Temple and Schur bounds for Cu₅ as an edge-capped cubane

All 5 sites are Cu²⁺ (s = 1/2). H = Σ J Sᵢ·Sⱼ over 8 bonds (model values, cm⁻¹):
J = 30 on 1–5, 2–5
J = 20 on 1–2, 1–3, 1–4, 2–3, 2–4, 3–4
Bound E(S), the lowest energy of total spin S, and find the ground state's spin.

Bounds are rounded outwards (lower ones down, upper ones up), and the squared elements w and the terms of Schur's sum are rounded up. Errors and differences come from the printed numbers.

With S(…) summing spins, H is H₀ = 20 S₃·S₄ + 20 S₁·S(3,4,5) + 20 S(1,3,4,5)·S₂ plus V = 10 S₁·S₅ + 10 S₂·S₅. If S(3,4), S(3,4,5) and S(1,3,4,5) have spins a, b and c, H₀ has Kambe's levels ε = 10 a(a+1) − 10 b(b+1) + 10 S(S+1) − 30. Piece by piece,
  10 S₅·S(1,2) ≥ −10×(1/2)×(1 + 1) = −10
So V ≥ −10.

By Weyl, a sector's nth level is at least its nth ε − 10; ρ is this bound for n = 2. Its first Kambe state has ⟨H⟩ = η ≥ E, where each bond of V adds J × projection factors × the dot product of the groups it joins. V's squared elements w to other states follow from 6j symbols, and only nonzero ones are listed. Temple gives E ≥ η − Σw/(ρ − η) if η < ρ. The Schur complement gives E ≥ L if L < ρ and Σ w/(ε − 10 − L) ≤ η − L.

S = 1/2, 5 multiplets: (a, b, c) = (1, 3/2, 1) at ε = −40, (0, 1/2, 0) at −30, (0, 1/2, 1) at −30, (1, 1/2, 0) at −10, …
  η = −40 + 10×(1/3)×(−5/4) + 10×(5/12)×(−1) = −145/3, between −48.3334 and −48.3333, and ρ = −40.
  To (1, 1/2, 0) at −10: w = 10²×1/6 < 16.67
  To (1, 1/2, 1) at −10: w = (2×10 − 10)²×1/18 < 5.556
  Temple: E ≥ −48.3334 − 22.226/8.3333 ≥ −51.001, worse than Weyl's −50.
  Schur: L = −49.098 works, as 16.67/29.098 + 5.556/29.098 ≤ 0.5729 + 0.191 = 0.7639 ≤ 0.7646.

S = 3/2, 4 multiplets: (a, b, c) = (1, 3/2, 1) at ε = −10, (1, 3/2, 2) at −10, (0, 1/2, 1) at 0, (1, 1/2, 1) at 20.
  η = −10 + 10×(1/3)×(−5/4) + 10×(5/12)×(1/2) = −145/12, between −12.0834 and −12.0833. The lowest ε is degenerate, so Weyl's E ≥ −20 stands.

Diagonalization certifies −48.8601 ≤ E(1/2) ≤ −48.8600. Errors from that upper end, relative to η − E ≈ −48.3333 + 48.86 = 0.5267, with Schur and Ritz keeping the lowest Kambe states exactly:
  Weyl: ≥ −50 (216%)
  Temple: ≥ −51.001 (406%)
  1 to 3 states: ≥ −49.098 (45%), ≤ −48.3333 (100%)
Second-order perturbation theory, −48.3333 − 16.67/30 − 5.556/30 ≈ −49.074, is too low by 41% of η − E.

For other spins Weyl gives E(5/2) ≥ 30 from (1, 3/2, 2). So S = 1/2 is lowest, by between −20 + 48.86 = 28.86 and −12.0833 + 48.8601 = 36.7768 cm⁻¹.